Raising a 2-RDM bound without knowing the answer: 11 electrons in 7 orbitals of ClO at 1.54 Å

ClO, with its nuclei 1.54 Å apart along z. We keep 11 electrons in 7 localized ROHF/cc-pVTZ orbitals of the doublet, and freeze the other 14. Filled in the mean field: 1 = s(O), 2 = σ(Cl–O), 3 = px(O), 4 = py(Cl), 5 = px(Cl). Half filled: 6 = py(O). Empty: 7 = σ*(Cl–O).

H = Σ h_pq E_pq + ½ Σ (pq|rs)(E_pq E_rs − δ_qr E_ps), where E_pq = a_p†a_q + b_p†b_q, and a and b annihilate up and down electrons. Our bounds are for this finite model, defined by these rounded integrals, with h_pq = h_qp, (pq|rs) = (qp|rs) = (rs|pq) and all others zero. Repulsion integrals under 4 were replaced by their mean field. All energies are in millihartree.
h11 = −6213, h22 = −6416, h33 = −5899, h44 = −4531, h55 = −4240, h66 = −5687, h77 = −5026, h12 = −455, h17 = 176, h27 = 694, h35 = −145, h46 = −620
(11|11) = 859, (11|22) = 556, (11|33) = 748, (11|44) = 324, (11|55) = 271, (11|66) = 709, (11|77) = 509, (22|22) = 787, (22|33) = 622, (22|44) = 463, (22|55) = 424, (22|66) = 595, (22|77) = 623, (33|33) = 787, (33|44) = 351, (33|55) = 305, (33|66) = 672, (33|77) = 535, (44|44) = 498, (44|55) = 459, (44|66) = 381, (44|77) = 444, (55|55) = 541, (55|66) = 320, (55|77) = 427, (66|66) = 710, (66|77) = 526, (77|77) = 561
(12|12) = 33, (13|13) = 133, (14|14) = 12, (16|16) = 125, (17|17) = 50, (23|23) = 47, (24|24) = 31, (25|25) = 17, (26|26) = 34, (27|27) = 163, (34|34) = 5, (35|35) = 4, (36|36) = 35, (37|37) = 26, (45|45) = 26, (46|46) = 75, (47|47) = 25, (56|56) = 4, (57|57) = 24, (67|67) = 26
(11|12) = −14, (11|17) = 64, (11|27) = −187, (11|46) = 147, (22|12) = 61, (22|17) = −64, (22|27) = −98, (22|35) = 20, (22|46) = 75, (33|12) = 40, (33|17) = −6, (33|27) = −183, (33|35) = 4, (33|46) = 131, (44|12) = 13, (44|17) = −40, (44|27) = 51, (44|35) = 4, (44|46) = −44, (55|12) = 6, (55|17) = −41, (55|27) = 81, (55|46) = −57, (66|12) = 34, (66|17) = −8, (66|27) = −160, (66|46) = 130, (77|12) = 31, (77|17) = −40, (77|27) = −61, (77|35) = 7, (77|46) = 38
(12|17) = −35, (12|27) = −27, (12|35) = 4, (12|46) = 13, (13|15) = −6, (13|23) = 43, (13|25) = 10, (13|37) = −23, (13|57) = 5, (14|16) = 37, (14|24) = 5, (14|26) = 12, (14|47) = −4, (14|67) = −7, (15|57) = −4, (16|24) = 24, (16|26) = 35, (16|67) = −23, (17|27) = −6, (17|35) = −4, (17|46) = 8, (23|25) = 14, (23|37) = −28, (23|57) = 10, (24|26) = 20, (24|47) = 17, (24|67) = −17, (25|57) = 19, (26|47) = −6, (26|67) = −26, (27|46) = −82, (34|36) = 12, (45|56) = −10

We want a good lower bound on the energy E of the lowest doublet, and will compare with a trial state only at the end. The variational 2-RDM (two-electron reduced density matrix) lower bound, or bootstrap, is a semidefinite program. Its unknowns are the one- and two-body moments (expectation values), and it minimizes ⟨H⟩ under conditions that the true state meets. The moments that it finds, the minimizer, need not be those of any state. They can be taken real, and averaged over spin rotations and the changes of orbitals' signs that leave H unchanged. For an open shell, averaging over rotations makes the program smaller but the bound weaker. We start with the sum rules ⟨N⟩ = 11, ⟨E_pq N⟩ = 11⟨E_pq⟩ and ⟨S²⟩ = ¾, and with ⟨O†O⟩ ≥ 0 for every O that removes two electrons (the P condition), adds two (Q) or moves one (G). At each step we try further conditions, going on to larger ones, up to a limit, if none gains much. We shortlist them by their results, and from that list keep the cheapest that gains at least two thirds as much as the best.

For orbital 1, say, n1 = E11, m1 = 2 − n1, q1 = n1 − 1, S1 is its spin, and z1, s1 and d1 project on zero, single and double occupation. Numbers are computed in floating point unless they are called proved. Proved bounds are rounded outwards. Unproved energies and gains can be off by 1 in their last digit, as we round them so that they add up. Working uses the printed numbers, an expectation value given without working uses the unrounded moments, and a 0 may be a small number rounded.

Step 1. P, Q and G give −34289.816. We show a few of the moments, rounded, in units of 10⁻⁴.
moment | meaning | minimizer
n7 | electrons in σ*(Cl–O) | 401
m2 | holes in σ(Cl–O) | 302
q6 | excess electrons in py(O) | 289
m2n7 | holes in σ(Cl–O) times electrons in σ*(Cl–O) | 494
m4q6 | holes in py(Cl) times excess electrons in py(O) | 230
m4n7 | holes in py(Cl) times electrons in σ*(Cl–O) | 180
S2·S7 | spin correlation of σ(Cl–O) and σ*(Cl–O) | −83
S6·S7 | spin correlation of py(O) and σ*(Cl–O) | −32
S2·S6 | spin correlation of σ(Cl–O) and py(O) | 23
E72² | a pair from σ(Cl–O) to σ*(Cl–O) | −1755
E72E64 | electrons from σ(Cl–O) to σ*(Cl–O) and from py(Cl) to py(O) | 1494
E64 | an electron from py(Cl) to py(O) | 900

Erdahl's T1 condition is ⟨O†O + OO†⟩ ≥ 0 for any sum O of products of three annihilators. The three-body terms cancel. T2 is like T1, but for products of a creator followed by two annihilators. The negative eigenvalues of the whole T1 matrix, over spin orbitals, add up to −89 in those units, with most weight on products of the orbitals 277 (36%), 477 (24%), 267 (14%) and 177 (8%). Those of T2 add up to −937, led by 7†27 (10%), 6†27 (6%), 7†67 (6%) and 2†26 (6%).

To find the numbered tests, we scan thousands of simple inequalities at the minimizer, and pick a few that it breaks, favouring short ones with a large estimated gain.

(1) An odd number of electrons in s(O) and σ(Cl–O) leaves a net spin. With Y = m1 + m2 − 1 and T = S1 + S2 + 2 S7, Y + 2Tz is odd, so its square is at least 1, and averaging over rotations gives 3Y² + 4T² ≥ 3.
⟨Y²⟩ = ⟨1 − m1 − m2 + 2 z1 + 2 z2 + 2 m1m2⟩ = 10000 − 49 − 302 + 2(10) + 2(79) + 2(10) = 9847
⟨T²⟩ = ⟨¾ s1 + ¾ s2 + 3 s7 + 2 S1·S2 + 4 S1·S7 + 4 S2·S7⟩ = ¾(29) + ¾(144) + 3(119) + 2(−7) + 4(−13) + 4(−83) ≈ 89
⟨3Y² + 4T² − 3⟩ = 3(9847) + 4(89) − 30000 = −103, which is impossible.

(2) This tests the amplitude for moving an electron from σ(Cl–O) to σ*(Cl–O) with the T2 operators u = E62a7, v = E67a2 and w = E62a2, writing (u,v) for ⟨u†v + vu†⟩.
(u,u) = ⟨½ m2 + ½ n7 + ½ m2q6 − ½ m2n7 − ½ q6n7 − 2 S2·S6⟩ = ½(302) + ½(401) + ½(104) − ½(494) − ½(159) − 2(23) = 31
(v,v) = ⟨½ m2 + ½ n7 + ½ m2q6 − ½ m2n7 − ½ q6n7 − 2 S6·S7⟩ = ½(302) + ½(401) + ½(104) − ½(494) − ½(159) − 2(−32) = 141
(w,w) = ⟨½ − ½ m2 − ½ q6 + z2 + ½ m2q6⟩ = 5000 − ½(302) − ½(289) + 79 + ½(104) = 4835.5
(u,v) = ⟨−¼ m2 − ¼ n7 − ¼ m2q6 + ¼ m2n7 + ¼ q6n7 + S2·S6 − S2·S7 + S6·S7⟩ = −¼(302) − ¼(401) − ¼(104) + ¼(494) + ¼(159) + 23 − (−83) + (−32) = 35.5
(u,w) = ⟨−½ E72m2 − ½ E72q6 − ½ E62E76⟩ = −½(−37) − ½(150) − ½(442) = −277.5
(v,w) = ⟨½ E72 − ½ E72m2 + ½ E62E76⟩ = ½(393) − ½(−37) + ½(442) = 436
For O = 10u − 5v + w, (O,O) = 100(31) + 25(141) + 4835.5 − 100(35.5) + 20(−277.5) − 10(436) = −1999.5, which is impossible.

Braces limit O to some orbitals. Three sets in braces give the orbitals for each of O's three factors. Doublet or quartet limits O to that spin. We can ask that a few orbitals have a positive reduced density matrix, with only the electron numbers and spins that the other orbitals can complete. Its higher moments are new unknowns, shared with any other condition on those orbitals.
A condition's cost is its number of Lagrange multipliers: one for an equation or inequality, and r(r + 1)/2 for each spin block with r rows, which makes 3724 for P, Q and G. Its least eigenvalue is that of its matrix at the current minimizer, in the moments' units, with a row for each distinct product of operators. Its gain is the rise in the bound when we add it and solve again. A density matrix has a row for each allowed state. Higher moments are chosen to make the least eigenvalue as large as possible, even where kept conditions share them.
To search for good orbitals for a type of condition, we estimate the gains of many choices, solve with up to three of the most promising, and list the best. Other candidates may just take the orbitals of a numbered test. In all we solve with 15 conditions, and list 9.
condition | cost | least eigenvalue | gain
(2) with any coefficients | 6 | −15 | 0.010
T2 on {6}†{2}{2,7} | 7 | −5.2 | 0.010
density matrix of {1,2,7} | 70 | −0.55 | 0.006
(1) for every choice of orbitals | 105 | – | 0.005
density matrices of {1,2,6}, {1,2,7} and {2,6,7} | 210 | −5.8 | 0.905
T1 on {1,2,6,7} | 220 | −2.8 | 0.003
density matrix of {1,2,6,7} | 297 | −4.6 | 1.349
quartet T2 on {1,2,6,7} | 300 | −14 | 0.240
T2 on {1,2,7}†{2,7}{4,6} | 378 | −31 | 0.484
We keep the density matrices of {1,2,6}, {1,2,7} and {2,6,7}, and the bound rises to −34288.911.

Step 2. From here on we mostly pick moments that have changed a lot, or that a test below depends on.
moment | meaning | last minimizer | minimizer
d7 | σ*(Cl–O) doubly occupied | 141 | 116
S2·S6 | spin correlation of σ(Cl–O) and py(O) | 23 | 0
S6·S7 | spin correlation of py(O) and σ*(Cl–O) | −32 | −5
E71 | an electron from s(O) to σ*(Cl–O) | −196 | −171
E72E64 | electrons from σ(Cl–O) to σ*(Cl–O) and from py(Cl) to py(O) | 1494 | 1519

The negative eigenvalues of T1 add up to −33, led by 477 (42%), 277 (26%), 177 (23%) and 577 (5%). Those of T2 add up to −412, led by 2†47 (6%), 2†27 (3%), 6†27 (3%) and 6†47 (3%).

T2′ extends T2 by letting each of its two squares add its own single annihilators, on any of the same orbitals, to O. The stability condition is ⟨[O†, [H, O]]⟩ ≥ 0 for every combination O of the E_pq, which keeps N and S and so can't lower the energy.
We solve with 25 conditions, and list 11.
condition | cost | least eigenvalue | gain
density matrix of {3,4,5} | 70 | −0.27 | 0.014
density matrices of {1,5,7}, {3,4,5} and {3,5,7} | 210 | −0.27 | 0.036
T1 on {1,2,3,4} | 220 | 9672 | 0.000
density matrix of {1,2,6,7} | 297 | −1.0 | 0.444
quartet T2 on {1,2,6,7} | 300 | −1.8 | 0.062
quartet T2 on {1,2,6,7}†{1,4,6,7}{2,4,6,7} | 820 | −6.4 | 0.211
T1 on {1,2,3,4,5} | 875 | 9672 | 0.000
stability condition | 1225 | – | 0.000
quartet T2 on {1,2,4,6,7} | 1275 | −6.6 | 0.269
T1 on {1,2,3,4,5,7} | 2695 | −5.0 | 0.108
T2′ on {1,2,4,6,7}†{6,7}{1,2,4,6,7} | 4725 | −9.0 | 0.505
We keep the density matrix of {1,2,6,7}, and the bound rises to −34288.467.

Step 3.
moment | meaning | last minimizer | minimizer
m3 | holes in px(O) | 75 | 104
s6 | py(O) singly occupied | 9694 | 9661
S5·S6 | spin correlation of px(Cl) and py(O) | 1 | 2
E53 | an electron from px(O) to px(Cl) | 34 | 47
E72 | an electron from σ(Cl–O) to σ*(Cl–O) | 398 | 400

The negative eigenvalues of T1 add up to −29, led by 477 (42%), 277 (34%), 177 (10%) and 577 (6%). Those of T2 add up to −258, led by 2†47 (10%), 2†27 (5%), 4†27 (5%) and 7†27 (4%).

(3) Let T = S3 + S5, the spin of px(O) and px(Cl), and R = S − T. They must couple to spin ½, so T·S = ½(S² + T² − R²) is 0 if T² = 0, and otherwise has these ranges: T² = ¾, −¼ to ¾; T² = 2, −½ to 1. So T² − T·S ≥ 0.
⟨T·R⟩ = ⟨S1·S3 + S2·S3 + S3·S4 + S3·S6 + S3·S7 + S1·S5 + S2·S5 + S4·S5 + S5·S6 + S5·S7⟩ = 0 + 0 + 3 + 1 + 0 + 0 + 0 + 0 + 2 + 0 = 6
With T·S = T² + T·R, ⟨T² − T·S⟩ = ⟨−T·R⟩ = −6, which is impossible.

(4) While px(O) holds one electron, the other orbitals have spin 0 or 1, to make ½ in all. Then S3·S = ½(S² + S3² − (S − S3)²) is ¾ or −¼. So S3·S ≤ ¾ s3.
⟨S3·S⟩ = ⟨¾ s3 + S1·S3 + S2·S3 + S3·S4 + S3·S5 + S3·S6 + S3·S7⟩ = ¾(82) + 0 + 0 + 3 + 0 + 1 + 0 = 65.5
⟨¾ s3 − S3·S⟩ = ¾(82) − 65.5 = −4, which is impossible.

We solve with 19 conditions, and list 12. From a long list like this one we also drop some at random, but never the best of all.
condition | cost | least eigenvalue | gain
(4) alone | 1 | – | 0.020
(3) alone | 1 | – | 0.054
(4) for every choice of orbitals | 7 | – | 0.020
(3) for every choice of orbitals | 21 | – | 0.054
density matrix of {2,4,6,7} | 297 | −1.1 | 0.299
T1 on {1,2,3,4,5} | 875 | 9672 | 0.000
stability condition | 1225 | – | 0.000
quartet T2 on {1,2,3,4,6,7} | 4095 | −5.9 | 0.130
T2′ on {1,2,4,6,7}†{6,7}{1,2,4,6,7} | 4725 | −6.9 | 0.161
T2 on {1,2,4,6,7}†{2,6,7}{1,2,4,7} | 6085 | −8.6 | 0.190
all of T1 | 6958 | −6.4 | 0.172
T2′ on {1,2,4,6,7}†{1,2,4,7}{1,2,4,6,7} | 9790 | −17 | 0.311
We keep the density matrix of {2,4,6,7}, and the bound rises to −34288.168.

Step 4.
moment | meaning | last minimizer | minimizer
m3 | holes in px(O) | 104 | 155
q6 | excess electrons in py(O) | 337 | 398
s6 | py(O) singly occupied | 9661 | 9601
E53 | an electron from px(O) to px(Cl) | 47 | 73
E72² | a pair from σ(Cl–O) to σ*(Cl–O) | −1717 | −1721

The negative eigenvalues of T1 add up to −21, led by 477 (48%), 277 (24%), 577 (12%) and 177 (11%). Those of T2 add up to −139, led by 2†47 (7%), 3†57 (7%), 7†77 (5%) and 3†37 (4%).

We solve with 9 conditions, and list 7.
condition | cost | least eigenvalue | gain
density matrices of all pairs | 294 | −0.36 | 0.004
density matrix of {2,3,5,7} | 297 | −0.49 | 0.163
stability condition | 1225 | – | 0.000
T2 on {1,2,4,6,7}†{2,6,7}{1,2,4,6,7} | 6600 | −1.8 | 0.039
all of T1 | 6958 | −5.2 | 0.139
T2′ on {1,2,4,6,7}†{1,2,4,7}{1,2,4,6,7} | 9790 | −5.0 | 0.091
T2 on {1,2,3,4,5,6,7}†{1,2,3,7}{1,2,3,4,5,6,7} | 47341 | −11 | 0.497
We keep T2 on {1,2,3,4,5,6,7}†{1,2,3,7}{1,2,3,4,5,6,7}, and the bound rises to −34287.671.

We stop here, as the conditions have grown too costly.

How much is still missing? The bound has risen by 2.145, while the sum of T2's negative eigenvalues, in units of 10⁻⁴, has gone from −937 to −24. But that sum can't see what T2 itself misses, so a small one doesn't mean a small gap. To know, we need an upper bound.
A configuration lists the number of electrons in each orbital. The upper bound comes from a trial state, here the lowest doublet eigenvector, at −34287.403. Its main configurations, with their weights rounded down, are 2222210 96.6%, 2121221 1.0%, 2221220 0.81%, 2022212 0.74%, 1221221 0.18%, 2122211 0.13%. So the gap was 2.413 and is now 0.268, with 89% of it closed.

These four additions cost 48145. Leaving out each addition in turn would lose 0.000, 0.120, 0.159 and 0.497. So the density matrices of {1,2,6}, {1,2,7} and {2,6,7} could now be dropped. For comparison, P, Q and G would leave 2.244 with all of T1 at a cost of 6958, or 0.119 with all of T2′ at a cost of 74781.

For the member of the multiplet with Sz = S, which S₊ annihilates, instead of the average over rotations, P, Q and G alone would cost 10675 and leave an energy gap of 0.724.

For the conditions that we kept, the Lagrange multipliers write H as a constant plus terms with nonnegative expectation values (a sum-of-squares certificate, too long to print). Rounding them and the trial state, checking in exact arithmetic and rounding the result outwards proves −34287.672 ≤ E ≤ −34287.402.
Evaluating the certificate in the trial state shows where the remaining gap is, rounded so as to add up: 0.059 in Q, 0.008 in G, 0.002 in the density matrices of {1,2,6}, {1,2,7} and {2,6,7}, 0.007 in the density matrix of {1,2,6,7}, 0.005 in the density matrix of {2,4,6,7} and 0.187 in T2 on {1,2,3,4,5,6,7}†{1,2,3,7}{1,2,3,4,5,6,7}. The other condition has under 0.001.